Is there a gap in a qutrit chain with the moves 01 ↔ 10 and 12 ↔ 21?

Each site of an infinite chain has the states |0⟩, |1⟩, |2⟩, and H = Σhᵢ, where hᵢ acts on 2 consecutive sites as 2P₁ + P₂ + (1/2)P₃, with orthogonal projectors on
P₁: 3|01⟩ − |10⟩
P₂: |12⟩ − 2|21⟩
P₃: the span of |02⟩, |20⟩
Bound Δ, the infimum of the positive spectrum over all finite defects and domain walls between zero-energy states.

All bounds are rounded outwards (lower ones down, upper ones up). The percentage after “at least” comes from the printed bounds, and is rounded down.

The moves conserve the counts N(1) and N(2). Up to period 3, the repeating patterns on which no term acts are 0, 1 and 2.

Upper bounds. H maps a finite defect in such patterns only to other shapes and positions of it, and any positive level among these is at least Δ (z is the Bloch phase per step, tried at ±1). A search of hundreds of defects for low levels gave these examples:
- …000 1 000… only hops, in steps of 1. On it 5H = 10 − 3z − 3z⁻¹. At z = 1 this is 4/5.
- …000 222… cannot move. On it H = 1/2.
- …111 2 111… only hops, in steps of 1. On it 5H = 5 − 2z − 2z⁻¹. At z = 1 this is 1/5.

On 3 sites, h₁+h₂ splits the strings on which it acts into connected classes:
001 010 100 (and 1 more with this spectrum): [[9,−3,0], [−3,10,−3], [0,−3,1]]/5, eigenvalues 0, 7/5, 13/5
002 (and 3 more with this spectrum): 1/2
012 021 102: [[20,−4,−6], [−4,13,0], [−6,0,7]]/10, characteristic polynomial 100x³ − 400x² + 439x − 124, eigenvalues 0.438, 1.20, 2.37
020 (and 1 more with this spectrum): 1
112 121 211 (and 1 more with this spectrum): [[1,−2,0], [−2,5,−2], [0,−2,4]]/5, eigenvalues 0, 3/5, 7/5
120 201 210: [[7,0,−4], [0,23,−6], [−4,−6,10]]/10, characteristic polynomial (10x − 11)(10x² − 29x + 9), eigenvalues (29 − √481)/20, 11/10, (29 + √481)/20

Lower bounds. Let εₘ be the least nonzero level of m consecutive terms with open ends. Terms more than 1 apart commute, so their products are ≥ 0, and ‖h‖ ≤ 2. Squaring the block and adding its translates, as Knabe did, then gives Δ ≥ (mεₘ − 2)/(m − 1), which no length below makes positive. Gosset and Mozgunov's weights j(m + 1 − j) on the terms give (ε₇ − 1/6) at m = 7. A semidefinite program also finds a γ for which H² − γH splits into positive m-term pieces and positive distant products, so Δ ≥ γ.
m | largest matrix | εₘ ≥ | in the class of | Gosset–Mozgunov | unknowns in the program | γ | seconds
2 | 3 | 0.3534 | 120 | none | 4 | 0.199999 | 0.04
3 | 6 | 0.2963 | 1120 | none | – | not run | 0.02
4 | 10 | 0.2675 | 11120 | none | – | not run | 0.05
5 | 20 | 0.2506 | 111120 | none | – | not run | 0.1
6 | 35 | 0.2396 | 1111120 | 0.0262 | – | not run | 0.2
7 | 70 | 0.2321 | 11111120 | 0.0654 | – | not run | 0.6

A short certificate, checked exactly, is M = {h₁,h₂} + ΣᵢΣ_P aᵢ(P) g(P) Pᵢ ≥ 0, where h = Σg(P) P:
projector | g | a₁, a₂ | g − Σa
P₁ | 2 | 1, 4/5 | 1/5
P₂ | 1 | 2/5, 2/5 | 1/5
P₃ | 1/2 | 0, 3/10 | 1/5
The anticommutators have total weight 1 at distance 1, as in H², and farther terms commute and have products ≥ 0. So the translates of M add up to at most H² − (1/5)H, and Δ ≥ 1/5. On each class of connected states on which a term acts, M is
001 010 100 (and 1 more with this spectrum): [[36,−39,9], [−39,67,−18], [9,−18,5]]/25, characteristic polynomial x(625x² − 2700x + 1001), eigenvalues 0, (54 − √1915)/25, (54 + √1915)/25
002 (and 1 more with this spectrum): 3/20
012 021 102: [[260,−108,−102], [−108,112,24], [−102,24,55]]/100, characteristic polynomial 12500x³ − 53375x² + 33670x − 2173, eigenvalues 0.0728, 0.679, 3.52
020 (and 1 more with this spectrum): 13/20
022 (and 1 more with this spectrum): 0
112 121 211 (and 1 more with this spectrum): [[2,−6,4], [−6,18,−12], [4,−12,8]]/25, eigenvalues 0 (×2), 28/25
120 201 210: [[43,24,−44], [24,324,−126], [−44,−126,80]]/100, eigenvalues 0.0101, 0.640, 3.82

The certificate meets the last defect's level, so Δ = 1/5 exactly. The level ε₇ exceeds Δ by at least 16%.